Weighted cluster bounds for the Kondo lattice model on a two-dimensional net with triangles, hexagons and three sites per cell at n = 8/9

Spin-½ electrons move on an infinite two-dimensional lattice with sites A, B and C in each cell. Each site i also has a localized spin ½, labelled i′. Each cell's bonds, with the far end's cell offset in brackets, are of three types:
  α: A–B
  β: A–C, B–C
  γ: A–B(1,0), B–A(0,1)
Coordination numbers are 4 for A and B, and 2 for C.

  H = −Σ_bonds t T_ij + Σ_sites J_K S_i·S_i′,

with T_ij = Σ_σ (c†_iσ c_jσ + h.c.), n_i = n_i↑ + n_i↓ and S_i the spin at i. Here t = 1 and J_K = −4. There are n = 8/9 electrons per site, or 8/3 per cell, and e is the ground-state energy per site. How well do clusters of 2 to 5 sites, and stars, bound e from below?

Bounds are rounded outwards (lower ones down, upper ones up), and levels are rounded down unless marked “about”. Unless stated otherwise, gaps and percentages come from the printed numbers.

Single bonds. Sharing each site's terms equally among its bonds writes H − μ Σ n_i, with μ = −2.4, as a sum of two-site operators h.
  α, 1 per cell (1 = A, 2 = B): h = −T_12 − (S_1·S_1′ + S_2·S_2′) + 0.6(n_1 + n_2). With N = 0 to 4 electrons the lowest levels are 0, −0.65, −0.9237, 0.55 and 2.4.
  β, 2 per cell (1 = A, 2 = C): h = −T_12 − S_1·S_1′ − 2 S_2·S_2′ + 0.6 n_1 + 1.2 n_2. The levels are 0, 0.525 − 0.025√1649 ≥ −0.4902, −0.5050, 2.325 − 0.025√1889 ≥ 1.2384 and 3.6.
  γ, 2 per cell (1 = A, 2 = B): the same h as α.
A cell has ⟨Σ n_i⟩ = 8/3, so e ≥ [−0.9237 + 2 × (−0.505) + 2 × (−0.9237) − 2.4 × 8/3]/3 = −3.3937.

Stars. Give each site its own terms, with μ = −0.4, and half of each of its bonds. Its neighbours then enter through a single orbital 2, with hopping ½√(Σt²).
  A and B: Σt² = 4 × 1², so h = −T_12 − 4 S_1·S_1′ + 0.4 n_1, with lowest levels 0, −0.3 − 0.1√109 ≥ −1.3441, −1.9980, 0.1 − 0.1√149 ≥ −1.1207 and 0.8 for N = 0 to 4.
  C: Σt² = 2 × 1², so h = −√0.5 T_12 − 4 S_1·S_1′ + 0.4 n_1, with lowest levels 0, −0.3 − 0.1√59 ≥ −1.0682, −1.4841, 0.1 − 0.3√11 ≥ −0.8950 and 0.8 for N = 0 to 4.
So e ≥ [2 × (−1.9980) − 1.4841 − 0.4 × 8/3]/3 ≥ −2.1823.

Upper bounds come from trial states. Uncorrelated sites, filled at random so as to minimize just the on-site terms, have energy −8/9. A Fermi sea among frozen local spins (hardly any net spin) gives e ≤ −1.8548. Separate strips holding 9/10 of the bonds, in matrix-product states of bond dimension 120, give e ≤ −1.8518. A gap is the distance from a lower bound to −1.8548, relative to the energy −8/9 + 1.8548 ≈ 0.9659 gained over the uncorrelated sites.

Anderson's clusters. Averaging a ground state over the lattice's symmetries keeps its energy and gives equivalent terms equal means. The equivalent sites are A ~ B. So if a cluster operator h has the same total coefficient, for each type of term, as one cell of H − μ Σ n_i, then 3e − (8/3)μ = ⟨h⟩, which is at least the lowest level λ of h over all sectors of particle number and Sᶻ. Each bound has its own best μ, and a cluster's means refer to a mixture of the lowest states of h with the right density. Several clusters (I, II, …) may share h, and then their λ add. In equal sharing, each of them counts once for every symmetric copy that it has per cell. The table gives the lower bound on e when each total is shared equally, and when the shares are optimized. Sites are named by position, so B10 is site B of cell (1,0).
row | sites | shape | bonds | largest sector | equal weights | optimized | gap | seconds
(a) | A00 B00 C00; A00 C00 B10 | triangle; path | 1α 2β; 1β 1γ | 56 | −2.7842 | −2.6640 | 84% | 0.2
(b) | A00 B00 C00 A01 | triangle, one dangling site | 1α 2β 1γ | 346 | −2.4937 | −2.3292 | 49% | 0.5
(c) | A00 A10 B10 C10 A11 | triangle, two dangling sites | 1α 2β 2γ | 2252 | −2.2756 | −2.1193 | 27% | 2

Number the sites as listed, from 1. Row (a) has bonds α 12, β 13 23 in I and β 12, γ 13 in II. Its optimized weights, at μ = −0.34, round to
  h on I = −T_12 − 1.38(T_13 + T_23)/2 − 2.63(S_1·S_1′ + S_2·S_2′)/2 − 3.22 S_3·S_3′ − 1.4(n_1 + n_2)/2 + 0.25 n_3.
  h on II = −0.62 T_12 − 2 T_13 − 3.82 S_1·S_1′ − 1.55 S_3·S_3′ − 0.78 S_2·S_2′ + 1.12 n_1 + 0.96 n_3 + 0.09 n_2.
With 0, 1, 2, … electrons the lowest levels are about 0.00, −2.51, −4.474, −4.471, −4.33, −3.70, −2.30 on I; 0.00, −1.77, −2.611, −2.615, −2.27, 0.53, 4.34 on II. The proved minima give e ≥ [−4.4738 − 2.6151 − 0.34 × 8/3]/3 ≥ −2.6652. A separate certificate, not shown, has less rounded coefficients, and its own minima over all particle numbers give −2.6640.

Row (b) has bonds α 12, β 13 23, γ 24. Its optimized weights, at μ = −0.38, round to
  h = −T_12 − 0.3 T_13 − 1.7 T_23 − 2 T_24 − 0.06 S_1·S_1′ − 7.04 S_2·S_2′ − 0.9 S_4·S_4′ − 4 S_3·S_3′ − 0.16 n_1 + 0.39 n_2 + 0.53 n_4 + 0.38 n_3.
The levels are about 0.00, −3.70, −5.85, −5.974, −5.974, −5.942, −4.85, −2.09, 2.28. The proved minimum gives e ≥ [−5.9745 − 0.38 × 8/3]/3 ≥ −2.3293. A separate certificate with less rounded coefficients gives −2.3292.

Row (c) has bonds α 23, β 24 34, γ 13 35. In its certificate, at μ = −0.13, h is the sum over rows of the coefficient times the average of the operators.
operators | equal share | mean at equal shares (uncertified) | optimized coefficient, rounded
T_ij on β bonds, total −2:
  T_24 | 1/2 | 1.47 | −0.37
  T_34 | 1/2 | 0.72 | −1.63
S_i·S_i′ on A and B, total −8:
  S_1·S_1′, S_5·S_5′ | 1/2 | 0.16 | −0.74
  S_2·S_2′ | 1/4 | 0.14 | −0.34
  S_3·S_3′ | 1/4 | 0.08 | −6.92
n_i on A and B, total 0.26:
  n_1, n_5 | 1/2 | 0.92 | 0.11
  n_2 | 1/4 | 0.89 | −0.25
  n_3 | 1/4 | 0.90 | 0.4
The terms that leave no choice add −T_23 − 2(T_13 + T_35)/2 − 4 S_4·S_4′ + 0.13 n_4.
The levels are about 0.00, −3.45, −5.52, −5.80, −6.011, −6.014, −6.012, −5.87, −5.23, −3.04, 0.78. The proved minimum gives e ≥ [−6.0137 − 0.13 × 8/3]/3 ≥ −2.1202. A separate certificate with less rounded coefficients gives −2.1193. Equal weights let ⟨T_24⟩ exceed ⟨T_34⟩ by 0.75, and the optimum brings both to about 1.08.

Reweighting (c) gains 0.1563, or 37% of its gap at equal weights. By the unrounded bounds of separate runs, reweighting only T_ij gives 43% of that gain, only S_i·S_i′ gives 30% and only n_i gives under 1%. Reweighting all but T_ij gives 31%, all but S_i·S_i′ gives 48% and all but n_i gives 90%.

The gap 0.2645 of (c) splits among the terms of H by the difference of their uncertified means:
term | coefficient per site | mean in the bound | in the best trial state | part of the gap
T_ij on α bonds | −1/3 | 0.6824 | 0.6436 | 0.0129
T_ij on β bonds | −2/3 | 1.0837 | 0.9302 | 0.1023
T_ij on γ bonds | −2/3 | 0.9138 | 0.7964 | 0.0783
S_i·S_i′ on A and B | −8/3 | 0.1314 | 0.1039 | 0.0733
S_i·S_i′ on C | −4/3 | 0.1574 | 0.1591 | −0.0023

Result: −2.1193 ≤ e ≤ −1.8548, a gap of 27%. The lower bound comes from the separate certificate for row (c).